Local-energy lower bounds in the S sector of (d, π⁺, p̄)

Particle 1 is a deuteron of mass 13.44, 2 is a pion of mass 1, and 3 is an antiproton of mass 6.723, idealized as nonrelativistic point charges in continuous space. With ħ, e and the pion's mass set to 1,
H = p₁²/26.88 + p₂²/2 + p₃²/13.446 − 1/r₁ − 1/r₂ + 1/r₁₂,
where r₁ and r₂ are measured from particle 3 and p₃ = −p₁ − p₂.
The S sector has L = 0 and even parity. Its continuum starts at E∞ = −2.24066656…, the 1s energy of (d, p̄), whose reduced mass is about 4.481. Bound the bottom E₁ of its spectrum from below without knowing any higher level, with gaps relative to |E∞|.

Bounds are rounded outwards (lower ones down, upper ones up). Gaps come from the printed numbers, as does the final percentage, which is rounded up.

Barta's inequality. Take φ = exp(−S), which needn't be normalizable. Writing ψ = φf gives ⟨H⟩ = ∫ |φ|² Σᵢ|∇ᵢf|²/(2mᵢ) + ⟨Hφ/φ⟩, so E₁ is at least the infimum of the local energy Hφ/φ = V + Σᵢ(ΔᵢS − |∇ᵢS|²)/(2mᵢ). The poles of the potential V cancel if S's slope in each distance is exactly that pair's reduced mass times its attraction, here 4.4813331 × 1, (6723/7723) × 1 and −(336/361) × 1. That gives S₀ ≈ 4.48133r₁ + 0.870517r₂ − 0.930748r₁₂ and, with θᵢ the angle at particle i,
Hφ/φ ≈ −3.141 + 0.310 cos θ₁ + 0.810 cos θ₂ − 0.580 cos θ₃.
This is least on a straight line, since a stationary triangle would need all three cosines' coefficients to share a strict sign. With particle 1, 2 or 3 in the middle it is −3.221, −4.221 or −1.441, so E₁ ≥ −4.23. Dropping the repulsion and p₃² gives −7.22, which is worse. From above, 111 Hylleraas terms reach only −2.2406354, so the bound is E₁ ≤ E∞ ≤ −2.2406665.

Cubic corrections. Take S = S₀ + P/(ℓ² + r₁² + r₂²) with ℓ = 1, where the cubic P leaves those slopes unchanged wherever two particles meet. Hφ/φ is concave in P, so the best P solves a convex problem. Its terms were dropped one at a time, always the one least missed on a sample of triangles. The table admits them in the reverse order, and gives the best bound so far:
term added | E₁ ≥ | gap/|E∞|
r₁₂² | −4.23 | 0.89
r₂(r₁² − r₁₂²) | −4.23 | 0.89
r₁³ | −3.86 | 0.72
r₂³ | −3.126 | 0.40
r₁(r₂² − r₁₂²) | −3.008 | 0.34
r₁₂³ | −2.991 | 0.33
[r₁r₂(r₁ + r₂ − r₁₂) + r₁₂(r₁² + r₂²)/2] | −2.615 | 0.17
r₁₂(r₁² − r₂²) | −2.5 | 0.12
r₁² | −2.476 | 0.11
r₂² | −2.472 | 0.10
With all the terms, ℓ = 0.2 gives −2.591, ℓ = 0.5 gives −2.501, ℓ = 3 gives −2.617 and ℓ = 6 gives −2.979.

Certificates. Clearing denominators turns Hφ/φ − E into a polynomial of degree 11, and its Bernstein coefficients are checked to be nonnegative on boxes of size and shape that cover all triangles, however large. With P's coefficients rounded, which can cost a little,
P = 0.56r₁₂² − 1.2r₁³ − 0.59r₂³ − 0.59r₂(r₁² − r₁₂²) proves E₁ ≥ −3.142;
P = 0.673r₁₂² − 1.93r₁³ − 1.12r₂³ − 1.11r₁₂³ − 1.63r₁(r₂² − r₁₂²) − 1.63r₂(r₁² − r₁₂²) + 1.63[r₁r₂(r₁ + r₂ − r₁₂) + r₁₂(r₁² + r₂²)/2] proves E₁ ≥ −2.622;
P = 0.59r₁₂² − 1.55r₁³ − 1.25r₂³ − 0.913r₁₂³ − 1.44r₁(r₂² − r₁₂²) − 1.31r₂(r₁² − r₁₂²) − 0.457r₁₂(r₁² − r₂²) + 1.55[r₁r₂(r₁ + r₂ − r₁₂) + r₁₂(r₁² + r₂²)/2] proves E₁ ≥ −2.507. On a few triangles, the local energy of S₀ compares as follows with that for the last P, whose three parts use the unrounded slopes:
r₁, r₂, r₁₂ | Hφ/φ for S₀ | S's three slopes | V | terms linear in S | quadratic term | Hφ/φ
0.3, 0.6, 0.6 | −2.50 | 4.25, 0.565, 0.0187 | −3.333 | 4.065 | −2.299 | −1.567
0.3, 0.6, 0.9 | −1.44 | 4.43, 0.951, −0.0832 | −3.89 | 4.79 | −1.98 | −1.08
0.3, 1.5, 1.8 | −1.44 | 4.53, 0.321, 0.261 | −3.44 | 3.48 | −2.34 | −2.30
0.6, 0.3, 0.3 | −4.22 | 3.59, 0.827, −0.373 | −1.67 | 3.17 | −2.55 | −1.05
0.9, 1.2, 1.5 | −2.31 | 3.54, 0.442, 0.475 | −1.278 | 0.995 | −1.873 | −2.156
1.2, 1.5, 0.3 | −3.22 | 3.83, 0.134, −0.342 | 1.83 | 0.20 | −1.84 | 0.19
1.5, 0.6, 1.2 | −3.48 | 2.73, 1.12, 0.262 | −1.500 | 2.622 | −1.836 | −0.714
1.8, 2.4, 3 | −2.31 | 3.29, 0.363, 0.543 | −0.64 | 0.34 | −1.68 | −1.98

What holds the cubic bound down at ℓ = 1. The dual optimum (uncertified) is a distribution over the triangles where Hφ/φ is least. Each row merges nearby triangles and shows the heaviest:
weight | r₁, r₂, r₁₂
53% | 0.52, 1.67, 1.97
23% | ≈ 0, 1.43, 1.43 (flat)
14% | infinitely large, as 1.00 : 1.00 : ≈ 0 (flat)
5% | 0.251, 0.251, ≈ 0 (flat)
3% | infinitely large, as 1.00 : ≈ 0 : 1.00 (flat)
2% | all others

Higher degrees. Take S = S₀ + P/(ℓ² + r₁² + r₂²)ⁿ, with P of degree 2n + 1 and ℓ from a coarse scan:
n | coefficients | ℓ | E₁ ≥ | gap/|E∞| | seconds
1 | 10 | 1 | −2.472 | 0.10 | 0.9
2 | 40 | 1 | −2.2406976 | 1.4e-5 | 20
At n = 2 the proof falls short of the optimum on sampled triangles by over 15% of the gap, so these functions may allow a better bound.
So −2.2406976 ≤ E₁ ≤ −2.2406665. That doesn't decide whether the π⁺ binds, but any binding is under 0.0014% of |E∞|.